Two electrons in a double well, in one dimension

Two electrons (ħ = m = 1) move in the continuum on the whole line, in the potential v(x) = −2/cosh²(x + 1) − 2/cosh²(x − 1). They have the softened Coulomb repulsion w(r) = 1/√(r² + 0.25). E is the lowest singlet, and E′ the lowest triplet.

Bounds, including those on v, orbital energies and Onsager's cost, are rounded outwards (lower ones down, upper ones up). Gaps come from the printed numbers.

Cutting the line at ±7 with Neumann conditions can only lower E, and v ≥ −0.001 outside. With one or two electrons out there, their repulsion dropped and the rest bounded as below, the energy is at least −1.696 − 0.001 = −1.697 or −2 × 0.001 = −0.002. So a lower bound for |x| < 7 holds on the whole line, up to −1.697.

Inside the cuts, orbitals 1 to 7 have energies of at least −1.696, −1.118, −0.261, 0.012, 0.064, 0.233, 0.468. Dropping w gives E ≥ −2 × 1.696 = −3.392.

Onsager: w is positive definite, so the two electrons with countercharges 0.8 and 0.8 at −1 and 1 have energy ≥ 0, self-terms included. In place of their repulsion, v gains 0.8w(|x + 1|) + 0.8w(|x − 1|), at a cost of ½(2 + 0.8² + 0.8²)w(0) + 0.64w(2) ≤ 3.591. The new levels inside the cuts give E ≥ −2 × 0.081 − 3.591 = −3.753, worse than dropping w.

A preliminary trial state gives E ≤ −2.47. Bazley's inequality w ≥ P[P(w + c)⁻¹P]⁻¹P − c holds for any projection P and shift c > 0. If P keeps the orbital products with energy under the cutoff −2.47 + c, all others stay at or above −2.47, and a finite matrix gives the bound. For the orbitals (1,1) alone, ⟨w⟩ ≈ 1.077 would become 1/0.6131 − 0.7 ≈ 0.931 at c = 0.7. The cutoff −1.77 keeps (1,1), (1,2), (1,3) and (2,2), where 1/(w + 0.7) ≈ [[0.613, 0, −0.094, −0.125], [0, 0.562, 0, 0], [−0.094, 0, 0.755, 0.111], [−0.125, 0, 0.111, 0.708]]. From unrounded entries and orbital energies, H becomes [[−2.377, 0, 0.172, 0.274], [0, −1.732, 0, 0], [0.172, 0, −1.282, −0.186], [0.274, 0, −0.186, −1.444]], which gives −2.491. The best trial state's main configurations in the first eight orbitals have these uncertified weights.
orbitals | energy | in that matrix's lowest state | in the best trial state (hard-wall orbitals)
(1,1) | −2 × 1.696 = −3.392 | 0.8906 | 0.8725
(2,2) | −2 × 1.118 = −2.236 | 0.0779 | 0.0868
(1,3) | −1.696 − 0.261 = −1.957 | 0.0315 | 0.0369
(1,5) | −1.696 + 0.064 = −1.632 | left out | 0.0012
(3,3) | −2 × 0.261 = −0.522 | left out | 0.0007
(2,4) | −1.118 + 0.012 = −1.106 | left out | 0.0004
(1,7) | −1.696 + 0.468 = −1.228 | left out | 0.0004
all others | – | under 0.0005 | 0.0011

Rayleigh–Ritz with walls at ±7 gives upper bounds, and gaps are relative to w's effect, 0.912.
c | cutoff | Neumann states | lower | upper | gap | time
0.7 | −1.77 | 4 | −2.491 | −2.470 | 2.3% | 30 ms
1.5 | −0.97 | 11 | −2.485 | −2.473 | 1.3% | 30 ms
3 | 0.53 | 33 | −2.4814 | −2.4784 | 0.33% | 30 ms
10 | 7.53 | 152 | −2.48027 | −2.48007 | 0.022% | 60 ms
30 | 27.53 | 477 | −2.4802100 | −2.4802022 | 0.00086% | 0.24 s
With fewer states, Neumann cuts at ±2 give −2.784 inside and −2.659 outside, and walls there give −2.114. Neumann cuts at ±4 give −2.482 inside and −1.717 outside, and walls there give −2.478. Altogether −2.4802100 ≤ E ≤ −2.4802022.

The same method encloses the other state.
state | bound without w (inside the cuts) | main orbitals and weight | lower | upper | minus E
lowest triplet | −2.814 | (1,2), 98% | −2.2688134 | −2.2688061 | [0.2113888, 0.2114039]

Other repulsions give:
w | E | E′ − E
0.1/√(r² + 0.25) | [−3.28404, −3.28403] | [0.52874, 0.52876]
0.25/√(r² + 0.25) | [−3.13101, −3.13100] | [0.46031, 0.46033]
0.5/√(r² + 0.25) | [−2.89295, −2.89294] | [0.36003, 0.36005]
1.5/√(r² + 0.25) | [−2.14004, −2.14002] | [0.12122, 0.12126]